Stark shift of pyrazine-2-carbaldehyde at 20 kV/cm

Treat pyrazine-2-carbaldehyde (SMILES O=Cc1cnccn1), with the dihedral N–C–C–O near 180°, as a rigid rotor with principal axes a, b and c, ignoring nuclear spin and any torsion or inversion (whose tunnelling can average away a component of a real dipole). Its calculated dipole (B3LYP/def2-SVPD) is 2.75 D along the a axis and 1.38 D along the b axis. With no angular momentum about the field, a state is a function of the field's direction n = (x, y, z) in the frame (a, b, c). In GHz, with its rounded rotational constants, a coupling of 0.5034 per D·kV/cm and L = −i n×∇ on the unit sphere,

H = 5.48 L_x² + 1.64 L_y² + 1.26 L_z² − 27.7x − 13.9y.

Bound its lowest eigenvalue E, and how well 20 kV/cm orients the dipole. All claims are about this model, not about experiment.

Bounds, including derived ones and any figure marked "at least", are rounded outwards (lower ones down, upper ones up), and the field term's minimum is rounded down. Gaps and percentages come from the printed bounds.

The field term alone gives E ≥ −30.9920. To use the kinetic energy, take Barta's bound E ≥ min Hψ/ψ with ψ = exp(k·n). The linear part of this local energy is (2.9k_x − 27.7)x + (6.74k_y − 13.9)y, when k_z = 0, and the rest is −5.48(n×k)_x² − 1.64(n×k)_y² − 1.26(n×k)_z². Cancelling the linear part, with k ≈ (9.55, 2.06, 0), proves E ≥ −173, worse than before. The better choice k = (2.4, 0.85, 0) has

Hψ/ψ ≈ −20.74x − 8.171y − 0.91x² + 5.141xy − 7.258y² − 13.406z².

Add 13.41(x² + y² + z² − 1), which is zero, and complete the squares:

12.5(x + 0.2056y − 0.8296)² + 5.624(y − 0.3473)² + 0.0043z² − 22.691.

Done in exact fractions, this gives E ≥ −22.70.

From above, k = (2.86, 1.03, 0) has |⟨n⟩| = coth 2|k| − 1/(2|k|) = 0.8355270, with |k| = 3.039819, and energy (0.8355270/3.039819)(1.45·2.86² + 3.37·1.03² − 27.7·2.86 − 13.9·1.03). Hence E ≤ −21.467.

For a convergent ladder, keep the spherical harmonics up to J, and within the rest replace the field term by its minimum, about −30.9920. That lowers H and leaves only shell J + 1 coupled; higher shells lie above 1.26(J + 2)(J + 3) − 30.9920. At J = 0 the coupled levels solve E = −27.7²/[3(−28.09 − E)] − 13.9²/[3(−24.25 − E)], the rest of shell 1 lies at −23.87, and the bound is the least of all these.

J | lower | Ritz (upper) | gap/|E| | time
0 | −37 | 0 | 172% | 5 ms
1 | −32 | −16 | 74% | 7 ms
2 | −25.0 | −20.4 | 21% | 6 ms
3 | −21.76 | −21.36 | 1.9% | 8 ms
4 | −21.523 | −21.501 | 0.10% | 7 ms
5 | −21.51288 | −21.51212 | 0.0035% | 9 ms
6 | −21.512607 | −21.512588 | 8.8×10⁻⁵% | 10 ms
7 | −21.512602 | −21.512601 | 4.6×10⁻⁶% | 20 ms

So the exponentials miss E by 5.5% from below and 0.21% from above, and the ladder passes them at J = 3 and J = 4. Second-order perturbation theory, −(27.7²/2.9 + 13.9²/6.74)/3 = −97.7, is too low by at least 76. Harmonic libration about the field, with quanta 8.837 and 12.23, gives half their sum less 30.9920, or −20.46, too high by at least 1.0. Taken alone, the dipole along a gives [−19.485, −19.484] and the dipole along b gives [−6.1277, −6.1276]; their sum is too low by at least 4.0.

E is concave in the field, and its slope against the relative field is −√(27.7² + 13.9²)⟨cos⟩, for the angle between dipole and field. At 19.8 and 20.2 kV/cm it is at least −21.2555 and −21.76997, against at most −21.5126 midway. So (−21.2555 + 21.5126)/0.01 ≤ √(27.7² + 13.9²)⟨cos⟩ ≤ (−21.5126 + 21.76997)/0.01, and for pyrazine-2-carbaldehyde ⟨cos⟩ lies in [0.82957, 0.83045]. The last Ritz state has ⟨n⟩ = (0.785, 0.287, 0), uncertified, for a dipole along (0.894, 0.449, 0). The next eigenvalue of this H, 2.9 above E without a field, lies in [−10.29497, −10.29494] by the last row's matrices, which is 11.2176 to 11.2177 above it.

Gaps and ratios use the printed bounds unless stated. Intermediate decimals and uncertified values are each rounded from full precision. The comparisons with E use the table's best bounds, which are tighter than the worked exponentials'.